Ground-state energy of soft matter on a line with the Hertzian repulsion max(0, 1 − r/2)^(5/2)

Identical classical particles lie on a line at mean density 1, with the pair energy v(r) = max(0, 1 − r/2)^(5/2). They may coincide. Bound e₀, the infimum of the energy per particle e over all periodic configurations, with any cell and any number of particles in it.

Bounds are rounded outwards (lower ones down, upper ones up) after allowing for numerical error, which can move even a round value. Unless stated otherwise, gaps come from the printed bounds, and shares of the gap are rounded so that they add up.

Poisson summation gives, for any smooth and rapidly falling radial h,
e = [ĥ(0) − h(0)]/2 + ½ Σ n (v − h)(r) + ½ Σ m ĥ(k),
where n is the mean number of partners at distance r, m ≥ 0 is the Bragg intensity at |k| > 0 (1 for each reciprocal vector of a lattice), and transforms use exp(−2πik·x). The first term is Cohn and Kumar's bound if h ≤ v and ĥ ≥ 0. Numerically v̂(0) = 1.143, and v̂ stays above −10⁻⁵ up to k = 4.

The best trial crystal from a wider scan, and four of its rivals, with each pair on a site costing v(0) = 1. Both v and e use the unrounded r, and e covers all shells, with the tail bounded.
crystal | per site | first three r (n) on other sites | v(r) | e, at most
evenly spaced | 1 | 1 (2), 2 (2), 3 (2) | 0.177, 0, 0 | 0.1767767
evenly spaced | 2 | 2 (4), 4 (4), 6 (4) | 0, 0, 0 | 0.501
evenly spaced | 3 | 3 (6), 6 (6), 9 (6) | 0, 0, 0 | 1.001
evenly spaced | 4 | 4 (8), 8 (8), 12 (8) | 0, 0, 0 | 1.51
evenly spaced | 5 | 5 (10), 10 (10), 15 (10) | 0, 0, 0 | 2.01
Here v is convex, so Jensen's inequality for the j-th neighbours, whose mean distance is j, already proves even spacing optimal. What follows shows how well the Fourier method recovers that.

A certificate of degree 3. With x = 0.5πr² and y = πk²/0.5, the transform takes x, x², x³ times e⁻ˣ to 0.5 − y, 0.75 − 3y + y², 1.875 − 11.25y + 7.5y² − y³ times 0.5^(−1/2) e⁻ʸ. So
h = (0.577 + 0.1576x + 0.02961x² − 0.01259x³) e⁻ˣ has
ĥ = 0.5^(−1/2) (0.65440125 − 0.1047925y − 0.064815y² + 0.01259y³) e⁻ʸ.
Interval arithmetic proves h ≤ v and ĥ ≥ 0. It's nearly tight at r = 0.95 (v = 0.1997, h = 0.1997), r = 1.85 (v = 0.001540, h = 0.001498) and k = 0.81 (ĥ = 6.7×10⁻⁵). With ĥ(0) = 0.92546 it gives e₀ ≥ 0.1742.

Higher degrees, verified in the same way, with the best of five widths. Gaps are relative to the upper bound. The shells (uncertified) are the first with a weight over 0.001 in the relaxed optimum, the cheapest n, m ≥ 0 that obey Poisson's formula to that degree. No configuration need have them.
degree | x/πr² | r (n) | k (m) | lower bound | gap | seconds (for that width)
3 | 0.5 | 0.948 (1.72), 1.854 (2.36) | 0.81 (0.69) | 0.17434 | 1.4% | 0.05
7 | 1 | 0.962 (1.74), 1.343 (0.2), 1.859 (1.58) | 0.795 (0.35), 1.07 (1.75) | 0.176072 | 0.40% | 0.08
15 | 2 | 0.962 (1.76), 1.503 (0.31), 1.879 (1.47) | 0.79 (0.36), 1.077 (1.76) | 0.176161 | 0.35% | 0.1
27 | 1 | 0.962 (1.72), 1.213 (0.1), 1.414 (0.080) | 0.791 (0.33), 1.037 (0.38) | 0.176230 | 0.31% | 0.2
41 | 1.5 | 0.961 (1.72), 1.165 (0.082), 1.306 (0.018) | 0.79 (0.33), 1.032 (0.43) | 0.176243 | 0.30% | 0.3
So 0.176243 ≤ e₀ ≤ 0.1767767.

The gap, from unrounded values, shell by shell in the best trial state:
shell | n or m | share of gap
r = 1 | 2 | 4.9%
r = 2 | 2 | 10.3%
r = 3 | 2 | 78.1%
k = 1 | 2 | 1.0%
k = 2 | 2 | 4.8%
k = 3 | 2 | 0.7%
Farther shells supply 0.2%.

The last h also proves e₀ ≥ 0.456066ρ − 0.279823 at every density ρ.

The relaxed optimum ignores that particles are indivisible. Its shells, unrounded, give the count X in a random interval of length 1.5 the variance 0.213, but an integer with that mean has at least 0.25. Averaging (X − 1)(X − 2) ≥ 0 gives Yamada's condition Σ n γ(r) ≥ 1, where γ is the overlap of two such windows, which ends at r = 1.5. So h + λγ ≤ v adds 0.5λ to the bound. With λ ≈ 0.44 and a new h of degree 41, 0.1767603 ≤ e₀ ≤ 0.1767767, which closes 97% of the gap. The first shells move to r (n) = 1 (2), 2 (2), 3 (2), 4 (2).